The ground-state spin of Fe₈ as a sulfide-bridged singly bridged double cubane

Sites 1, 2, 3, 6, 7, 8 are Fe³⁺ (s = 5/2); sites 4, 5 are Fe²⁺ (s = 2). H = Σ J Sᵢ·Sⱼ over 13 bonds (model values, cm⁻¹):
J = 300 on 1–2, 1–3, 2–3, 6–7, 6–8, 7–8
J = 150 on 1–4, 2–4, 3–4, 4–5, 5–6, 5–7, 5–8
Without diagonalizing, which total spin from 0 to 19 has the least energy E(S)? M is the total Sᶻ.

Bounds are rounded outwards (lower ones down, upper ones up). Differences and the percentage come from the printed bounds.

Lieb–Mattis fails on the loop 1–2–3–1, with its 3 antiferromagnetic bonds. A best collinear state turns 2, 3, 5, 6 down and frustrates 1–4, 2–3, 5–6, 7–8, for an energy −16350 + 2×5250 = −5850 and |M| = 0.

S(A) sums the spins on the sites A, and a ⊗ b → c gives the sizes of two spins and of their sum. In a coupled state Sᵢ acts as gᵢS(A) (projection theorem), with g = 1 at first. Joining A to B adds the energy K times the product S(A)·S(B), where K = Σ J gᵢgⱼ over the bonds between them:
  S₆ with S₈, 5/2 ⊗ 5/2 → 3: product (12 − 8.75 − 8.75)/2 = −2.75, K = 300, energy −825; g scales by 1/2 and 1/2.
  S(6,8) with S₇, 3 ⊗ 5/2 → 1/2: product (0.75 − 12 − 8.75)/2 = −10, K = 2×300×(1/2) = 300, energy −3000; g scales by (12 − 10)/0.75 = 8/3 and −5/3.
  S₂ with S₃, 5/2 ⊗ 5/2 → 2: product (6 − 8.75 − 8.75)/2 = −5.75, K = 300, energy −1725; g scales by 1/2 and 1/2.
  S₁ with S(2,3), 5/2 ⊗ 2 → 1/2: product (0.75 − 8.75 − 6)/2 = −7, K = 2×300×(1/2) = 300, energy −2100; g scales by (8.75 − 7)/0.75 = 7/3 and −4/3.
  S(1,2,3) with S₅, 1/2 ⊗ 2 → 5/2: product (8.75 − 0.75 − 6)/2 = 1, K = 0, energy 0; g scales by (0.75 + 1)/8.75 = 1/5 and 4/5.
  S(1,2,3,5) with S₄, 5/2 ⊗ 2 → 1/2: product (0.75 − 8.75 − 6)/2 = −7, K = 150×(7/15) + 2×150×(−2/15) + 150×(4/5) = 150, energy −1050; g scales by (8.75 − 7)/0.75 = 7/3 and −4/3.
  S(1…5) with S(6,7,8), 1/2 ⊗ 1/2 → 0: product (0 − 0.75 − 0.75)/2 = −0.75, K = 2×150×(4/3)×(28/15) + 150×(−5/3)×(28/15) = 280, energy −210.
So min E ≤ −825 − 3000 − 1725 − 2100 − 1050 − 210 = −8910, with S = 0. A matrix-product state certifies E(0) ≤ −8917.4. Any sector with a lower bound above that is out.

Split H − 450M into solvable pieces, whose minima add up to a lower bound. M′ is a piece's own M:
  150 S₄·S₅ − 225M′ is least at 2 ⊗ 2 → 1: 150×(−5) − 225×1 = −975
  75 S(1,2,3)² − 225M′ is least at spin 1/2: 75×0.75 − 225×(1/2) = −56.25; likewise S(6,7,8)²
  75 S(1,2,3,4)² − 225M′ is least at spin 1/2: 75×0.75 − 225×(1/2) = −56.25; likewise S(5,6,7,8)²
Bonds in several pieces get their full J: 2×150 = 300 on 1–2 (and bonds equivalent by symmetry). The pieces' fields total 2×225 = 450 on every site. Subtract the squares' s(s+1) terms, 8775. The sum is −975 − 2×56.25 − 2×56.25 − 8775 = −9975, so at M = S, E(S) ≥ −9975 + 450S. That reaches −8917.4 at S ≈ 2.35, and excludes S ≥ 3.

A moment bound minimizes ⟨H⟩ requiring only ⟨O†O⟩ ≥ 0 for spin polynomials O of a given degree (at degree 3, scalars and vectors on connected sites), and that S² acts as S(S+1) in the moments used. Optimality adds two facts about a sector's lowest state: ⟨[H, Sᵢ·Sⱼ×Sₖ]⟩ = 0, and ⟨[O, [H, O]]⟩ ≥ 0 for O = Σ c Sᵢ·Sⱼ. Certified bounds on E(S) (costs are for S = 0), with a dash where one wasn't run:
S | multiplets | degree 1 (5 moments, <0.1 s) ≥ | degree 2 (37, <0.1 s) ≥ | + optimality (37, <0.1 s) ≥ | + degree 3 (111, 0.3 s) ≥ | trial ≤
0 | 2085 | −9225.1 | −8932.0 | −8931.9 | −8928.3 | −8917.4
1 | 6005 | −9105.1 | −8805.8 | −8801.6 | −8794.2 | −8774.9
2 | 9225 | −8865.1 | −8549.7 | – | – | –
The spins not listed are already excluded.

Degree 1 removes S = 2; degree 2 removes S = 1. E(0) is enclosed to 10.9 cm⁻¹ (0.12% of 8917.4). So the ground state has S = 0, as the collinear state suggests. The lowest level of another spin lies between −8794.2 + 8917.4 = 123.2 and −8774.9 + 8928.3 = 153.4 cm⁻¹ higher.

Uncertified, symmetrized ⟨Sᵢ·Sⱼ⟩ at S = 0 in the last relaxation (trial state in brackets), for one bond of each symmetry class: −4.18 (−4.25) on 1–2, −0.66 (−0.49) on 1–4, −5.33 (−5.50) on 4–5.